Glauber dynamics of the hard-core gas on the stack of kagome layers

Every site of the stack of kagome layers (each site has 4 in-plane bonds and 2 interlayer bonds) has a particle (●) or none (○). A configuration's weight has a factor 0 per bond with both ends occupied and 1/4 per particle. At rate 1 each site is redrawn given the rest. Bound the generator's least nonzero decay rate Δ, for all large periodic systems whose sides are multiples of 6 cells.

All bounds and ranges are rounded outwards (lower limits down, upper ones up). The percentage width comes from the printed bounds.

Dobrushin's bound. A one-site difference between two coupled copies heals at rate 1. It spreads to a neighbour no faster than its influence, the total variation by which it changes that neighbour's law. So Δ ≥ 1 − Σ influence. Throughout, outside neighbours are treated as independent, even if shared or adjacent, which only adds cases. A site's law, as one neighbour (the partner) changes, with one row for each value of its odds:
other neighbours | odds ●:○ without the partner | P(●) if the partner is ●, ○ | influence
in-plane bond:
in-plane ●●●, interlayer ●● | 0:1 | 0, 0 | 0
in-plane ○○○, interlayer ○○ | 1:4 | 0, 1/5 | 1/5
interlayer bond:
in-plane ●●●●, interlayer ● | 0:1 | 0, 0 | 0
in-plane ○○○○, interlayer ○ | 1:4 | 0, 1/5 | 1/5
Here 1 − (4·1/5 + 2·1/5) is −1/5, so it fails.

Pairs. Minus the generator is a sum H of projectors hₓ = 1 − (conditional average over site x), which commute unless adjacent, so H² ≥ H + Σ{h,h′} over bonds. Also {h,h′} ≥ −c(h + h′), with c the two sites' maximal correlation given the rest. The largest distinct values:
bond | their odds without each other | joint weights | c²
in-plane | 1:4, 1:4 | [[0,1], [1,4]] | 1²/(1·5·1·5) = 1/25
interlayer | 1:4, 1:4 | [[0,1], [1,4]] | 1²/(1·5·1·5) = 1/25
So the largest c on each bond equals the largest influence, and this gains nothing on Dobrushin.

Clusters. A semidefinite program shares the products in H² among the bonds and the connected sets of k sites, so that each set's Σb{h,h′} + Σah is ≥ 0 for every boundary. Then Δ ≥ 1 − Σa, summed over the sets that contain a site.
k | shapes | boundary cases | Δ ≥ (each a constant) | Δ ≥ (each a depends on the neighbours) | unknowns in the latter | seconds
2 | 2 | 4 | fails (≈ −0.20) | fails (≈ −0.20) | 2 | 0.02
3 | 4 | 24 | 0.238 | 0.238 | 18 | 0.05
4 | 11 | 120 | 0.285 | 0.285 | 78 | 0.3
5 | 31 | 769 | 0.323 | 0.323 | 369 | 4
Without the positive products of non-neighbours, k = 5 gives 0.227.

Upper bound. Δ ≤ ⟨H²⟩/⟨H⟩ for any test function. Take Σεₓuₓ, with u = 1, 0 on ●, ○ and ε having phases in multiples of π/3 whose differences have mean cosine −1/2 on in-plane bonds and −1 on interlayer bonds (averaging over the pattern's symmetric images gives every such bond that mean). With dₓ = hₓuₓ, the ratio is 1 + 2Σ_bonds Re(ε*ε′)⟨dd′⟩/Σ_sites |ε|²⟨d²⟩. Each average lies between its extremes over all boundary conditions of a surrounding patch:
patch | ⟨d²⟩ | ⟨dd′⟩ in-plane | ⟨dd′⟩ interlayer | Δ ≤
12 sites (0.05 s) | 0.053 to 0.161 | 0.0053 to 0.0267 | 0.0047 to 0.0267 | 0.876
14 sites (0.09 s) | 0.053 to 0.161 | 0.0053 to 0.0267 | 0.0047 to 0.0267 | 0.876
20 sites (4 s) | 0.053 to 0.136 | 0.0053 to 0.0267 | 0.0047 to 0.0267 | 0.853
Per cell, the last is 1 + (−6·0.0053 − 6·0.0047)/(3·0.136). So 0.323 ≤ Δ ≤ 0.853, a width of 62% of the upper bound.